Solvable potentials from below for a Coulomb-plus-cubic potential on the half-line

(a) A particle on the half-line x > 0, with ψ(0) = 0, has H = −d²/dx² + V with V = x³/4 − 2/x (ħ²/2m = 1). E₀ < E₁ < … are its levels. Bound the first levels from below, each by its own solvable potential, and enclose the spacing E₁ − E₀.
(b) As in (a), with V = 9x³ − 2/x.

Bounds are rounded outwards (lower ones down, upper ones up). Percentages and bounds on E₁ − E₀ come from the rounded numbers as printed.

(a) Writing ψ = xf(x) makes f a radial function in 3 dimensions, with ∇²f = f″ + 2f′/x and weight x².

By the min–max principle, V ≥ V₀ + C everywhere puts each level at least C above the matching level of V₀. The best V₀ can differ for each n.

Level n = 0. The Coulomb potential V₀ = −8/(3x) has levels eₙ = −16/(9(n + 1)²). Since
  x(V − V₀ − 7/8) = x⁴/4 − 7x/8 + 2/3 = (x − 1)²(x²/4 + 11x/24 + 2/3) + x³/24 ≥ 0
min–max gives E₀ ≥ −16/9 + 7/8 = −65/72.

Level n = 1. The isotonic potential V₀ = 289x²/256 − 15/(64x²) has levels eₙ = (17/16)(4n + 9/4). Since
  x²(V − V₀ + 13/3) = x⁵/4 − 289x⁴/256 + 13x²/3 − 2x + 15/64 = (x − 3)²[(x − 1/4)²(x/4 + 11/144) + (25/64)(x − 7/30)²] + 67x⁴/2304 + x³/144 ≥ 0
min–max gives E₁ ≥ 425/64 − 13/3 = 443/192.

Level n = 2. The isotonic potential V₀ = 256x²/225 − 6/(25x²) has levels eₙ = (16/15)(4n + 11/5). Since
  x²(V − V₀ + 13/3) = x⁵/4 − 256x⁴/225 + 13x²/3 − 2x + 6/25 = (x − 3)²[(x − 1/4)²(x/4 + 1457/3600) + (1/16)(x − 17/120)² + 3/25600] + x⁴/50 + 7x³/900 ≥ 0
min–max gives E₂ ≥ 272/25 − 13/3 = 491/75.

Upper bounds. The eigenvalues of H on any two-dimensional subspace, its Ritz values, lie above E₀ and E₁ in turn. Take φ = √x·e^(−2x) and the orthogonal χ = (x − 1)φ. Matrix elements are taken as (g, Hh) = ∫(g′h′ + Vgh). Averaging over the normalized φ², ⟨xⁿ⁺¹⟩/⟨xⁿ⟩ = (n + 4)/4, so ⟨1/x²⟩ = 8/3, ⟨1/x⟩ = 4/3, ⟨x⟩ = 1, ⟨x²⟩ = 5/4, ⟨x³⟩ = 15/8, ⟨x⁴⟩ = 105/32 and ⟨x⁵⟩ = 105/16. Then
  (φ, Hφ) = ⟨x³/4 + 4 − 4/x + 1/(4x²)⟩ = 15/32 + 4 − 16/3 + 2/3 = −19/96
  (φ, Hχ) = ⟨x⁴/4 − x³/4 + 4x − 10 + 19/(4x) − 1/(4x²)⟩ = 105/128 − 15/32 + 4 − 10 + 19/3 − 2/3 = 7/384
  (χ, Hχ) = ⟨x⁵/4 − x⁴/2 + x³/4 + 4x² − 16x + 73/4 − 11/(2x) + 1/(4x²)⟩ = 105/64 − 105/64 + 15/32 + 5 − 16 + 73/4 − 22/3 + 2/3 = 101/96
  ‖χ‖² = ⟨x² − 2x + 1⟩ = 5/4 − 2 + 1 = 1/4
The Ritz values solve (E + 19/96)(E − 101/24) = 49/36864, so E₀ ≤ 385/192 − √((141/64)² + 49/36864) < −0.19 and E₁ ≤ 385/192 + √((141/64)² + 49/36864) < 4.21.

So −0.91 ≤ E₀ ≤ −0.19 and 2.30 ≤ E₁ ≤ 4.21, which gives 2.49 ≤ E₁ − E₀ ≤ 5.12. Numerically (not certified) the levels are −0.349, 3.514 and 7.611, so the lower bounds −0.91, 2.30 and 6.54 miss by 15%, 31% and 28% of the first spacing.

(b) Level n = 0. The isotonic potential V₀ = 324x²/25 − 3/(16x²) has levels eₙ = (18/5)(4n + 5/2). Since
  x²(V − V₀ + 6) = 9x⁵ − 324x⁴/25 + 6x² − 2x + 3/16 = (x − 7/8)²[(x − 1/5)²(9x + 300/49) + 1311x²/4900 + 313x/8575] + 24341x³/548800 + 8521x²/313600 ≥ 0
min–max gives E₀ ≥ 9 − 6 = 3.

Level n = 1. The isotonic potential V₀ = 5929x²/400 − 231/(1600x²) has levels eₙ = (77/20)(4n + 53/20). Since
  x²(V − V₀ + 47/6) = 9x⁵ − 5929x⁴/400 + 47x²/6 − 2x + 231/1600 = (x − 21/20)²[9x(x − 1/6)² + (103499/16464)(x − 14/97)² + 106637x²/148176] + 37813x⁴/529200 + 9671x³/176400 ≥ 0
min–max gives E₁ ≥ 10241/400 − 47/6 = 21323/1200.

Level n = 2. The isotonic potential V₀ = 625x²/36 − 7/(64x²) has levels eₙ = (25/6)(4n + 11/4). Since
  x²(V − V₀ + 67/6) = 9x⁵ − 625x⁴/36 + 67x²/6 − 2x + 7/64 = (x − 5/4)²[(x − 1/10)²(9x + 1249/180) + 33x/400 + 11/18000] + 139x²/4800 + 851x/11520 ≥ 0
min–max gives E₂ ≥ 1075/24 − 67/6 = 269/8.

Upper bounds. Take φ = x^(3/2) e^(−5x) and the orthogonal χ = (x − 3/5)φ. Averaging over the normalized φ², ⟨xⁿ⁺¹⟩/⟨xⁿ⟩ = (n + 6)/10, so ⟨1/x²⟩ = 5, ⟨1/x⟩ = 2, ⟨x⟩ = 3/5, ⟨x²⟩ = 21/50, ⟨x³⟩ = 42/125, ⟨x⁴⟩ = 189/625 and ⟨x⁵⟩ = 189/625. Then
  (φ, Hφ) = ⟨9x³ + 25 − 17/x + 9/(4x²)⟩ = 378/125 + 25 − 34 + 45/4 = 2637/500
  (φ, Hχ) = ⟨9x⁴ − 27x³/5 + 25x − 37 + 279/(20x) − 27/(20x²)⟩ = 1701/625 − 1134/625 + 15 − 37 + 279/10 − 27/4 = 143/2500
  (χ, Hχ) = ⟨9x⁵ − 54x⁴/5 + 81x³/25 + 25x² − 57x + 833/20 − 531/(50x) + 81/(100x²)⟩ = 1701/625 − 10206/3125 + 3402/3125 + 21/2 − 171/5 + 833/20 − 531/25 + 81/20 = 4076/3125
  ‖χ‖² = ⟨x² − 6x/5 + 9/25⟩ = 21/50 − 18/25 + 9/25 = 3/50
The Ritz values solve (E − 2637/500)(E − 8152/375) = 20449/375000, so E₀ ≤ 40519/3000 − √((24697/3000)² + 20449/375000) < 5.3 and E₁ ≤ 40519/3000 + √((24697/3000)² + 20449/375000) < 21.8.

So 3.0 ≤ E₀ ≤ 5.3 and 17.7 ≤ E₁ ≤ 21.8, which gives 12.4 ≤ E₁ − E₀ ≤ 18.8. Numerically (not certified) the levels are 3.96, 19.04 and 35.81, so the lower bounds 3.0, 17.7 and 33.6 miss by 6.4%, 8.9% and 15% of the first spacing.